Ground-state phase diagram of the hard-core lattice gas on the Shastry–Sutherland lattice

The infinite Shastry–Sutherland lattice has sites (1,−2), (−2,−1), (2,1), (−1,2), repeated with periods (6,0) and (0,6), with metric R² = x² + y². Each site has an occupation n = 0 or 1, and H = Σ V nᵢnⱼ − Σ μ nᵢ, counting each pair once, with couplings labelled by symmetry class. No two particles may form a pair of class 1, 2, 3, 4, 5 or 6.

class | R² | example | pairs per site
1 | 8 | (4,−1) to (2,1) | 1/2
2 | 10 | (2,1) to (−1,2) | 2
3 | 20 | (−2,−1) to (2,1) | 1
4 | 32 | (1,−2) to (5,2) | 1/2
5 | 34 | (1,−2) to (−4,1) | 2
6 | 36 | (−4,1) to (2,1) | 2
8 | 68 | (4,−1) to (−4,1) | 1
9 | 72 | (1,−2) to (−5,4) | 1

Bound the ground-state energy per site, E₀, for all real V₈, V₉ and μ.

With spatial averages θ = ⟨n⟩ and P = ⟨nᵢnⱼ⟩, the energy per site is E = −μθ + V₈P₈ + V₉P₉. An inequality that holds in every state of a small cluster can be averaged over all the cluster's symmetry images. That makes it a linear constraint on these moments in any configuration, periodic or not. Below, a, b, c, … are the values on a cluster's sites, in order, and brackets give the classes of their pairs.

On the pair a (1,−2), b (−5,4) [in class 9], L₁ = ⟨a(1−b)⟩ = θ − P₉ ≥ 0.
On the triangle a (4,−1), b (−4,1), c (2,7) [ab, ac in class 8; bc in 9], the integer N = b+c−a has ⟨N⟩ = θ and ⟨N²⟩ = 3θ − 4P₈ + 2P₉, so N(N−1) ≥ 0 gives L₂ = θ − 2P₈ + P₉ ≥ 0.
On a (−1,−4), b (1,−2), c (−2,−1), d (4,−1), e (−4,1), f (2,1), g (−1,2), k (1,4) [ab, ac, ad, ae, af, ag, bc, bd, be, bf, bg, bk, cd, ce, cf, cg, ck, df, dg, dk, ef, eg, ek, fg, fk, gk excluded; ak, de in 8], N = a+b+c+d+e+f+g+k has ⟨N⟩ = 8θ and ⟨N²⟩ = 8θ + 4P₈, so (N−1)(N−2) ≥ 0 gives L₃ = 1 − 8θ + 2P₈ ≥ 0.
On a (1,−2), b (−2,−1), c (−4,1), d (2,1), e (−1,2), f (5,2), g (1,4), k (−2,5), l (4,5), m (2,7), add these lines, whose means follow the arrows:
  b + l − (a + d + e + f + g + k) → −4θ
  −cm − 3bl → −4P₉
  ak + fk − (al + bf) → 0, in a further class 7, with R² = 58
Over 21 allowed states the least sum is −1, so L₄ = 1 − 4θ − 4P₉ ≥ 0.
On a (−1,−4), b (1,−2), c (7,−2), d (−2,−1), e (4,−1), f (−4,1), g (2,1), k (−1,2), l (5,2), m (1,4), o (7,4), p (−2,5), r (4,5), s (2,7), add:
  −(b + d + f + l + o + p + r + s) − 2(g + k + m) → −14θ
  ko − (ac + ef + es) → −2P₈
  2fs + cm → 3P₉
  bo − ep → 0, in a further class 9′, with R² = 72
Over 59 allowed states the least sum is −2, so L₅ = 2 − 14θ − 2P₈ + 3P₉ ≥ 0.
On a (−1,−4), b (5,−4), c (−5,−2), d (1,−2), e (7,−2), f (−2,−1), g (−4,1), k (2,1), l (−1,2), m (5,2), o (1,4), p (7,4), r (−2,5), s (4,5), t (−4,7), u (2,7), v (5,8), add:
  2t + b + e − (d + g + k + l + m + o + r + u) → −4θ
  −(ae + bp) − 2(ft + st) → −6P₈
  fs + gu → 2P₉
  dr + mr − (bf + es) → 0, in class 7
  du + gm − (ct + tv) → 0, in a further class 11, with R² = 82
Over 174 allowed states the least sum is −1, so L₆ = 1 − 4θ − 6P₈ + 2P₉ ≥ 0.
On a (−2,−7), b (4,−7), c (−4,−5), d (2,−5), e (8,−5), f (−1,−4), g (5,−4), k (1,−2), l (7,−2), m (−2,−1), o (4,−1), p (10,−1), r (−4,1), s (2,1), t (8,1), u (−1,2), v (5,2), w (1,4), β (7,4), γ (−2,5), ζ (4,5), η (10,5), κ (2,7), ξ (8,7), add:
  2(f + β) + a + c + η + ξ − 2(d + g + l + m + t + u + w + ζ) − 3(k + o + s + v) → −20θ
  −(bs + or + oκ + ps) − 2(ar + bc + fl + fw + gβ + pξ + uβ + ηκ) → −20P₈
  2(gu + lw) + ao + bp + cs + oη + rκ + sξ → 10P₉
  dv + kt + kζ + mv − (ag + cu + lη + wξ) → 0, in class 7
  fv + kβ − (es + oγ) → 0, in class 9′
  bt + dp + mκ + rζ − (as + co + oξ + sη) → 0, in a further class 10, with R² = 80
  2(dw + gζ + lm + tu) − 2(ef + eβ + fγ + βγ) → 0, in class 11
Over 671 allowed states the least sum is −4, so L₇ = 2 − 10θ − 10P₈ + 5P₉ ≥ 0.

These, with the obvious P₈ ≥ 0 and P₉ ≥ 0, enclose a polytope with 8 vertices. As E is linear, its least value at a vertex bounds E₀ from below.

vertex | k with Lₖ = 0 | θ | P₈ | P₉ | E
I | 1, 2 | 0 | 0 | 0 | 0
II | 1, 3, 4 | 1/8 | 0 | 1/8 | (V₉ − μ)/8
III | 1, 2, 4, 6 | 1/8 | 1/8 | 1/8 | (V₈ + V₉ − μ)/8
IV | 3 | 1/8 | 0 | 0 | −μ/8
V | 3, 4, 5, 6, 7 | 3/20 | 1/10 | 1/10 | (2V₈ + 2V₉ − 3μ)/20
VI | 2, 6, 7 | 2/15 | 1/10 | 1/15 | (3V₈ + 2V₉ − 4μ)/30
VII | 2, 5, 7 | 2/15 | 1/15 | 0 | (V₈ − 2μ)/15
VIII | 3, 5 | 3/22 | 1/22 | 0 | (V₈ − 3μ)/22

Periodic structures realize these:
I: the empty lattice.
II: particles only where x + y ≡ 5 mod 12 (8-site cell).
III: particles only where x − y ≡ 1, 11 mod 24 (16-site cell).
IV: particles only where 5x − y ≡ 1, 5 mod 24 (16-site cell).
V: particles only where 4x + y ≡ 0, 10 mod 15 (20-site cell).
VI: particles only at (−2,−13), (4,−7), (−4,−5), (2,1), (−7,2), (5,8), (−5,10), (7,16), with periods (18,0), (0,30) (60-site cell).
VII: particles only at (−7,−10), (4,−7), (−5,−2), (2,1), (10,5), (−1,8), (8,13), (1,16), with periods (18,0), (0,30) (60-site cell).

No structure was found for VIII, so the bounds do not meet everywhere. At μ = 1, V₈ = 0, V₉ = 1, for example, VIII and VII give −3/22 ≤ E₀ ≤ −2/15, a gap of 2.3% of the range of the realized vertices' energies, −2/15 to 0. A realized vertex is a ground state wherever no adjacent vertex (in brackets) is lower:
I: V₉ ≥ μ (II), V₈ + V₉ ≥ μ (III), μ ≤ 0 (IV), V₈ ≥ 2μ (VII).
II: μ ≥ V₉ (I), V₈ ≥ 0 (III), V₉ ≤ 0 (IV), 4V₈ ≥ V₉ + μ (V).
III: μ ≥ V₈ + V₉ (I), V₈ ≤ 0 (II), V₈ + V₉ + μ ≤ 0 (V), 3V₈ + 7V₉ + μ ≤ 0 (VI).
IV: μ ≥ 0 (I), V₉ ≥ 0 (II), 4V₈ ≥ μ (VIII).
V: V₉ + μ ≥ 4V₈ (II), V₈ + V₉ + μ ≥ 0 (III), μ ≥ 2V₉ (VI), μ ≥ 2V₈ + 6V₉ (VII), 3μ ≥ 12V₈ + 22V₉ (VIII).
VI: 3V₈ + 7V₉ + μ ≥ 0 (III), 2V₉ ≥ μ (V), V₈ + 2V₉ ≤ 0 (VII).
VII: 2μ ≥ V₈ (I), 2V₈ + 6V₉ ≥ μ (V), V₈ + 2V₉ ≥ 0 (VI), 7V₈ + μ ≤ 0 (VIII).

The last table starts from the box in which each moment has its own range, and admits the Lₖ by cluster size. It counts the region's vertices and those that a structure realizes. The searches whose results were kept took 0.5 s, with candidate clusters and inequalities already listed.

inequalities | vertices | realized | relative volume
none | 8 | 1 | 1650
up to 2 sites | 6 | 1 | 823
up to 3 sites | 5 | 1 | 411
up to 8 sites | 5 | 3 | 1.12
up to 10 sites | 6 | 4 | 1.03
up to 14 sites | 8 | 6 | 1.01
up to 17 sites | 8 | 6 | 1.002
up to 24 sites | 8 | 7 | 1.000